Slicing a valley into transverse oscillators

A particle in two dimensions has H = −∇² + V with V = 3x⁴ − x²/2 + 64(y − x²/4)² (ħ²/2m = 1). E₀ is its lowest energy. Bound E₀ from below by solving for y at fixed x, and from above by a trial state.

Bounds are rounded outwards (lower ones down, upper ones up). Gaps and percentages come from the rounded numbers as printed.

At fixed x the y oscillator has energy at least 8. So E₀ is at least the lowest level of a particle on the line, for which now V = 3x⁴ − x²/2 + 8. Its ground state is even, so work on x > 0. For real W(x), integrating ‖ψ′ + Wψ‖² by parts gives H = A†A + U, with A = d/dx + W and U = V + W′ − W² (W(0) = 0 leaves no boundary term). As A†A ≥ 0, E₀ ≥ inf U, and a number lies under U if the difference can be written with no negative term.

With W = ax, U = 3x⁴ − (a² + 1/2)x² + a + 8, and inf U is largest near a = 1.33. For W = x,
  W′ = 1 and W² = x²
  U = 3x⁴ − 3x²/2 + 9
  U − 44/5 = 3x⁴ − 3x²/2 + 1/5 = 3(x² − 1/4)² + 1/80 ≥ 0
so E₀ ≥ 44/5 = 8.8.

With W = bx² + ax, U = (3 − b²)x⁴ − 2abx³ − (a² + 1/2)x² + 2bx + a + 8, and inf U is largest near a = 1.22 and b = 0.661. For W = 3x²/5 + 6x/5,
  W′ = 6x/5 + 6/5 and W² = 9x⁴/25 + 36x³/25 + 36x²/25
  U = 66x⁴/25 − 36x³/25 − 97x²/50 + 6x/5 + 46/5
  U − 46/5 = 66x⁴/25 − 36x³/25 − 97x²/50 + 6x/5 = (66/25)x²(x − 2/3)² + (52/25)x(x − 3/4)² + x²/150 + 3x/100 ≥ 0
so E₀ ≥ 46/5 = 9.2.

Upper bound, in the plane. Under ψ², let x and y − κx²/4 be independent Gaussians with variances α and β, and means 0. The Gaussian has ⟨H⟩ = 1/(4α) + 1/(4β) + ακ²/(16β) + 9α² − α/2 + 64β + 12α²(1 − κ)², and α = 1/4, β = 1/16 and κ = 3/4 give E₀ ≤ 1 + 4 + 9/64 + 7/16 + 4 + 3/64 = 77/8 < 9.63.

So 9.20 ≤ E₀ ≤ 9.63, a gap of 4.5% of the zero-point energy (9.58). Numerically (uncertified) E₀ ≈ 9.559. On the same scale the lower bounds 8.80 and 9.20 miss it by 7.9% and 3.7%, and the upper by 0.74%. The problem on the line has its level near 9.401, so slicing causes 44% of the best lower bound's miss.